Lower bounds from smaller clusters, for a biexciton with hole masses 10 and 1 and electron mass 10 in a plane

Four point charges move in a continuous plane, with H = Σ pᵢ²/2mᵢ + Σᵢ<ⱼ qᵢqⱼ/rᵢⱼ and ħ = 1. Particles 1 to 4 have charges +1, −1, −1, +1 and masses 10, 10, 10, 1. E is the bottom of the spectrum, at zero total momentum, with identical particles symmetric in space. Labels such as 12 name groups of particles. Bound E by splitting H.

Bounds are rounded outwards (lower ones down, upper ones up). Gaps, and percentages of them, come from the printed numbers.

If H is split into pieces, E is at least the sum of their ground energies. An attraction −g/r with kinetic energy νk²/2, where the momentum k is conjugate to the separation, has the ground energy −2g²/ν. An isolated pair has ν = 1/mᵢ + 1/mⱼ:
attracting pairs | g | ν | energy alone
12, 13 | 1 | 0.2 | −10
24, 34 | 1 | 1.1 | −20/11

Drop the repulsions (14, 23) and divide each particle's kinetic energy equally among its attractions. Rounded down, the pairs get ν₁₂ = ν₁₃ = 0.1; ν₂₄ = ν₃₄ = 0.55, so E ≥ −2[2 × 1/0.1 + 2 × 1/0.55] ≥ −47.273. Better, particle 1 gives 0.5 to 12 and 0.5 to 13; 2 gives all to 12; 3 gives all to 13; 4 gives 0.5 to 24 and 0.5 to 34. Then ν₁₂ = ν₁₃ = 0.15; ν₂₄ = ν₃₄ = 0.5, and E ≥ −2[2 × 1/0.15 + 2 × 1/0.5] ≥ −34.667.

At zero total momentum p₁ can be eliminated, and any combination Σcₙpₙ with cⱼ − cᵢ = 1 (and c₁ = 0) is conjugate to the separation of i and j. A semidefinite program picks
k₁₂ = p₂ + 0.275p₃ + 0.495p₄, ν₁₂ = 0.1838
k₁₃ = 0.275p₂ + p₃ + 0.495p₄, ν₁₃ = 0.1838
k₂₄ = −0.054p₂ + 0.023p₃ + 0.946p₄, ν₂₄ = 0.563
k₃₄ = 0.023p₂ − 0.054p₃ + 0.946p₄, ν₃₄ = 0.563
To three decimals, Σνk² is 0.2p₂² + 0.2p₃² + 1.098p₄² + 0.199p₂·p₃ + 0.199p₂·p₄ + 0.199p₃·p₄, and twice the kinetic energy is 0.2p₂² + 0.2p₃² + 1.1p₄² + 0.2p₂·p₃ + 0.2p₂·p₄ + 0.2p₃·p₄. Unrounded, the latter minus the former is positive semidefinite. So E ≥ −2[2 × 1/0.1838 + 2 × 1/0.563] ≥ −28.868.

A triple can also keep part of a repulsion. Each takes a positive part of the kinetic form, which fixes its three ν (rounded here, with their shares of the isolated values; the rest of each is spent in triples that lack that pair). Its energy is at least inf (hφ)/φ for its Hamiltonian h and any φ > 0 (Barta). Here log φ is a polynomial of 255 terms in compactified distances, and Bernstein expansions verify the infimum. With optimized shares:
123: potential −0.77/r₁₂ − 0.77/r₁₃ + 0.95/r₂₃, with ν₁₂ = 0.1467 (73%), ν₁₃ = 0.1467 (73%), ν₂₃ = 0.0967 (48%). Its pair 12 alone would have −8.083, and the triple is above −8.2955.
124 (and likewise 134): potential −0.23/r₁₂ − 0.71/r₂₄ + 0.5/r₁₄, with ν₁₂ = 0.05275 (26%), ν₂₄ = 0.41672 (38%), ν₁₄ = 0.26299 (24%). Its pair 24 alone would have −2.419, and the triple is above −2.4662.
234: potential −0.29/r₂₄ − 0.29/r₃₄ + 0.05/r₂₃, with ν₂₄ = 0.4125 (38%), ν₃₄ = 0.4125 (38%), ν₂₃ < 0.0001. Its pair 24 alone would have −0.4078, and the triple is above −1.1643.
So E ≥ −8.2955 − 2 × 2.4662 − 1.1643 ≥ −14.393.

From above, 200 correlated Gaussians give E ≤ −13.095, in ball arithmetic. Relative to that energy:
pieces | E ≥ | gap | seconds
pairs, equal shares | −47.273 | 261% | –
pairs, tuned shares | −34.667 | 165% | –
pairs, mixed momenta | −28.868 | 120% | 0.02
triples | −14.393 | 9.9% | 110
Thus −14.393 ≤ E ≤ −13.095, from the row for triples. Triples close 92% of the gap that pairs leave.

The rest is uncertified. The triples' own trial energies add up to −14.082, so up to about 24% of their gap comes from bounding them, and the rest from the splitting. With the repulsions dropped, the best triples would give about −27.9. In the Gaussian state the repulsion is 3.06 (14) and 6.04 (23), or 58% of the pairs' gap of 15.773. Each triple's mean in that state exceeds its bound. The last column is the loss, relative to |E|, of the best splitting without that triple and its copies.
triple | mean | excess, over all copies | loss without it
123 | −8.0207 | 0.2748 | 61%
124 (×2) | −2.0586 | 0.8152 | 25%
234 | −0.9574 | 0.2069 | 0.93%

The relaxations' optimal ⟨1/r⟩, beside the Gaussian state's:
pairs | coupling | pairs' optimum | triples' optimum | Gaussians
12, 13 | −1 | 21.8 | 13 | 14.2
14 | +1 | dropped | 2.3 | 3.06
23 | +1 | dropped | 4.6 | 6.04
24, 34 | −1 | 7.10 | 4.1 | 3.42